A particle in a wavy disc with the harmonics 1 and 6

A hard wall follows (ρ cos t, ρ sin t), with ρ = 1 + 0.3 cos t − 0.05 cos 6t. Bound the lowest eigenvalue λ of the continuum −∇² inside.

Bounds, including those on the sums u and v, are rounded outwards (lower ones down, upper ones up). Percentages come from the printed bounds.

The area is 1.04625π, so Faber–Krahn gives λ ≥ 5.527. In polar coordinates, these two sums solve −∇²ψ = k²ψ exactly, for k = 2.3 and 2.42:

u = J₀(2.3r) + 0.65 J₁(2.3r) cos θ + 0.11 J₂(2.3r) cos 2θ − 0.12 J₃(2.3r) cos 3θ + 0.53 J₄(2.3r) cos 4θ − 1.3 J₅(2.3r) cos 5θ − 6.7 J₆(2.3r) cos 6θ
v = J₀(2.42r) + 0.88 J₁(2.42r) cos θ + 0.03 J₂(2.42r) cos 2θ − 0.03 J₃(2.42r) cos 3θ + 0.74 J₄(2.42r) cos 4θ − 2 J₅(2.42r) cos 5θ − 3.6 J₆(2.42r) cos 6θ

Along the part of the wall that symmetry doesn't repeat, with each term rounded to four decimals and left out if that gives zero:

t | r | u on the wall | v on the wall
0° | 1.250 | −0.2148 + 0.2497 + 0.0530 − 0.0344 + 0.0614 − 0.0467 − 0.0608 = 0.0074 | −0.2684 + 0.2901 + 0.0146 − 0.0094 + 0.1002 − 0.0891 − 0.0429 = −0.0049
15° | 1.290 | −0.2485 + 0.2207 + 0.0462 − 0.0257 + 0.0338 − 0.0138 = 0.0127 | −0.2984 + 0.2487 + 0.0126 − 0.0070 + 0.0550 − 0.0263 = −0.0154
30° | 1.310 | −0.2643 + 0.1882 + 0.0267 − 0.0354 + 0.0493 + 0.0781 = 0.0426 | −0.3121 + 0.2084 + 0.0073 − 0.0575 + 0.0937 + 0.0549 = −0.0053
45° | 1.212 | −0.1801 + 0.1901 + 0.0229 − 0.0558 + 0.0289 = 0.0060 | −0.2366 + 0.2262 + 0.0063 − 0.0912 + 0.0553 = −0.0400
60° | 1.100 | −0.0632 + 0.1591 − 0.0248 + 0.0267 − 0.0203 − 0.0134 − 0.0302 = 0.0339 | −0.1255 + 0.1993 − 0.0070 + 0.0074 − 0.0336 − 0.0257 − 0.0215 = −0.0066
75° | 1.078 | −0.0377 + 0.0845 − 0.0422 + 0.0180 + 0.0190 − 0.0236 = 0.0180 | −0.1005 + 0.1067 − 0.0119 + 0.0050 + 0.0314 − 0.0454 = −0.0147
90° | 1.050 | −0.0053 − 0.0477 + 0.0348 + 0.0234 = 0.0052 | −0.0686 − 0.0135 + 0.0576 + 0.0166 = −0.0079
105° | 0.922 | 0.1545 − 0.0952 − 0.0361 − 0.0126 + 0.0111 + 0.0116 = 0.0333 | 0.0926 − 0.1255 − 0.0104 − 0.0036 + 0.0185 + 0.0226 = −0.0058
120° | 0.800 | 0.3167 − 0.1891 − 0.0174 − 0.0125 − 0.0067 + 0.0031 − 0.0050 = 0.0891 | 0.2609 − 0.2552 − 0.0051 − 0.0036 − 0.0112 + 0.0060 − 0.0036 = −0.0118
135° | 0.788 | 0.3330 − 0.2674 − 0.0085 − 0.0126 − 0.0041 = 0.0404 | 0.2780 − 0.3615 − 0.0024 − 0.0212 − 0.0080 = −0.1151
150° | 0.790 | 0.3298 − 0.3275 + 0.0171 − 0.0064 − 0.0051 + 0.0047 = 0.0126 | 0.2747 − 0.4427 + 0.0050 − 0.0107 − 0.0099 + 0.0033 = −0.1803
165° | 0.710 | 0.4363 − 0.3598 + 0.0253 + 0.0065 + 0.0043 + 0.0009 = 0.1135 | 0.3871 − 0.4920 + 0.0074 + 0.0019 + 0.0072 + 0.0018 = −0.0866
180° | 0.650 | 0.5146 − 0.3622 + 0.0254 + 0.0072 + 0.0062 + 0.0023 − 0.0015 = 0.1920 | 0.4708 − 0.4990 + 0.0075 + 0.0021 + 0.0104 + 0.0045 − 0.0011 = −0.0048

A fine grid with a bound on the second derivative proves u ≥ 0.0051 and v ≤ −0.0016 on the whole wall. As v(0) = 1, a nodal domain of v lies inside, so λ ≤ 2.42² = 5.8564. If u were negative somewhere inside, that nodal domain would have the level 2.3², and so by Faber–Krahn an area of at least 1.093π. The area 1.04625π is too small. So u is positive, and by Barta λ ≥ 2.3² = 5.29, which falls short of the first bound. Linear programs for the coefficients, which must leave a margin for the gaps in the grid, give:

highest order | lower | upper | gap/upper | time
0 | 3.34 | none found | – | 0.1 s
1 | 4.95 | 6.27 | 21% | 0.4 s
2 | 5.04 | 6.17 | 18% | 0.4 s
4 | 5.05 | 6.10 | 17% | 0.6 s
7 | 5.42 | 5.79 | 6.4% | 0.7 s
11 | 5.569 | 5.660 | 1.6% | 1.0 s
17 | 5.577 | 5.653 | 1.3% | 1.6 s

The best lower bound, 5.577, beats Faber–Krahn by 0.90%.